Two-sided bounds on the ionization energies of hydrogen peroxide

Hydrogen peroxide, HOOH, is a chain H–O–O–H with dihedral angle τ (0° is cis), with its middle bond along z. It has O–H = 0.97 Å, O–O = 1.44 Å, ∠HOO = 100° and τ = 121°. Ĥ is the Coulomb Hamiltonian of 8 electrons (10 more are frozen) in 8 orbitals: 3a² 4a² 5a² 4b² of Hartree–Fock (RHF) in cc-pVDZ, and the span of their 4 most occupied MP2 natural virtuals. Its rounded integrals define a finite-basis problem, not the continuum one. Energies are in eV, with totals counted from E(RHF) = −150.784 Eh. The Fock levels are 3a −19.02 (80% on O), 4a −16.41 (99% on O), 5a −13.96 (96% on O), 4b −12.77 (98% on O), 5b 11.44 (99% on O), 6b 26.52, 6a 31.64 and 7b 32.98. Percentages are uncertified weights of orbitals on sets of like atoms and, below, of vectors in excitations i → a of the RHF determinant (only the largest are listed).

ψ is the lowest of 900 ¹A states (in C₂). Bound the vertical ionization energies I₁ ≤ I₂ ≤ …, counted within each symmetry, to ²B and ²A states of HOOH⁺ in the same orbitals, with trial spaces of up to n + 1 holes and n particles (1h, 2h1p, …) and sharp floors under higher levels. Bounds are rounded outwards. Widths are taken from the printed bounds; other table entries, intermediate steps and diagnostics use unrounded values.

As exceptions, the intervals for I + ε and comparisons between bounds come from the printed numbers. In the tables, the Ritz value θ₁ is an upper bound, and so is rounded up.

A converged Temple bound fixes ψ's energy at −2.5664. Counted from there, Ritz values θ_j are upper bounds on I_j. Let W be the Gram matrix of their residuals, with W₁₁ = σ₁². Let β_m be level m + 1, rounded down after an untimed diagonalization and proved by a Cholesky factorization, so that I_(m+1) ≥ β_m. If θ_m < β_m, the eigenvalues of the m×m matrix θ_j δ_jk − W_jk/√((β_m − θ_j)(β_m − θ_k)) are lower bounds on I₁ to I_m (Lehmann; Temple for m = 1).

²B has 1176 states, beginning with 92% 4b hole, 77% 4b² → 5b, 74% 5a² → 5b and 82% 4a 5a → 5b, and β₁ = 18.59, β₂ = 24.28 and β₃ = 25.96. The bare 4b hole has θ = 12.769 + 2.566, and 41% of its variance is from 2h1p terms; its largest part is 9.0% 3a 4a → 5b. At 3h2p, θ₁ = 11.507, θ₂ = 19.174, W₁₁ = 19.63, W₂₂ = 38.40 and |W₁₂| = 0.6071. Temple gives I₁ ≥ 11.507 − 19.63/(18.59 − 11.507) ≈ 8.73. For m = 2 the diagonal is 11.507 − 19.63/12.773 = 9.97 and 19.174 − 38.40/5.106 = 11.65, and the coupling 0.6071/√(12.773×5.106) = 0.0752, so I₁ ≥ 9.96 and I₂ ≥ 11.65.
space | size | ms | θ₁ | σ₁ | I₁ ≥ (m = 1) | I₁ ≥ (m = 2) | I₁ ≥ (m = 3) | I₂ without β₁
1h | 1 | 1 | 15.34 | 14.9 | −52.82 | – | – | –
2h1p | 37 | 2 | 12.86 | 9.83 | −3.99 | 4.40 | −559 | [5.83, 19.82]
3h2p | 205 | 3 | 11.51 | 4.43 | 8.73 | 9.96 | −15.07 | [11.65, 19.18]
4h3p | 592 | 17 | 11.34 | 1.95 | 10.81 | 11.04 | 11.07 | [18.39, 18.62]
5h4p | 969 | 70 | 11.310 | 0.664 | 11.248 | 11.275 | 11.279 | [18.549, 18.601]
6h5p | 1145 | 110 | 11.3067 | 0.146 | 11.3037 | 11.3050 | 11.3052 | [18.5970, 18.5977]
At 6h5p, m = 3 is 2.0 times as tight as Temple. At 3h2p, m = 3 is 9.6 times looser than Temple.

²A has 1176 states, beginning with 82% 5a hole, 73% 4a hole, 83% 3a hole and 58% 5a 4b → 5b, and β₁ = 15.58, β₂ = 18.66 and β₃ = 20.73. The bare 5a hole has θ = 13.961 + 2.566, and 23% of its variance is from 2h1p terms; its largest part is 9.1% 4a 5a 4b → 5b 6a. At 3h2p, Temple gives I₁ ≥ 13.463 − 3.762²/(15.58 − 13.463) ≈ 6.77.
space | size | ms | θ₁ | σ₁ | I₁ ≥ (m = 1) | I₁ ≥ (m = 2) | I₁ ≥ (m = 3) | I₂ without β₁ | I₃ without β₂
1h | 3 | 2 | 16.53 | 13.1 | – | – | – | ≤ 18.98 | ≤ 21.59
2h1p | 31 | 2 | 15.11 | 10.5 | −217 | −46.96 | −352 | [−10.14, 17.11] | [−3.85, 20.43]
3h2p | 207 | 3 | 13.47 | 3.76 | 6.77 | 9.32 | 10.47 | [12.91, 15.74] | [15.03, 18.77]
4h3p | 584 | 15 | 13.36 | 2.20 | 11.17 | 12.44 | 12.67 | [14.81, 15.62] | [16.63, 18.71]
5h4p | 971 | 67 | 13.317 | 0.497 | 13.207 | 13.269 | 13.282 | [15.540, 15.588] | [18.616, 18.671]
6h5p | 1139 | 110 | 13.3152 | 0.187 | 13.2997 | 13.3086 | 13.3104 | [15.5809, 15.5860] | [18.654, 18.670]
At 6h5p, m = 3 is 3.2 times as tight as Temple.

The best bounds, including those from β, compare with Koopmans' theorem (ε is the Fock level, as rounded) as follows, for the distinct tabulated levels enclosed to within 2 eV:
state | largest part | I | width/I | Koopmans' −ε | I + ε
1 ²B | 92% 4b hole | [11.3052, 11.3067] | 0.013% | 12.77 | [−1.4648, −1.4633]
1 ²A | 82% 5a hole | [13.3104, 13.3152] | 0.036% | 13.96 | [−0.6496, −0.6448]
2 ²A | 73% 4a hole | [15.5809, 15.5860] | 0.033% | 16.41 | [−0.8291, −0.8240]
2 ²B | 77% 4b² → 5b | [18.5970, 18.5977] | 0.0038% | – | –
3 ²A | 83% 3a hole | [18.66, 18.670] | 0.054% | 19.02 | [−0.360, −0.350]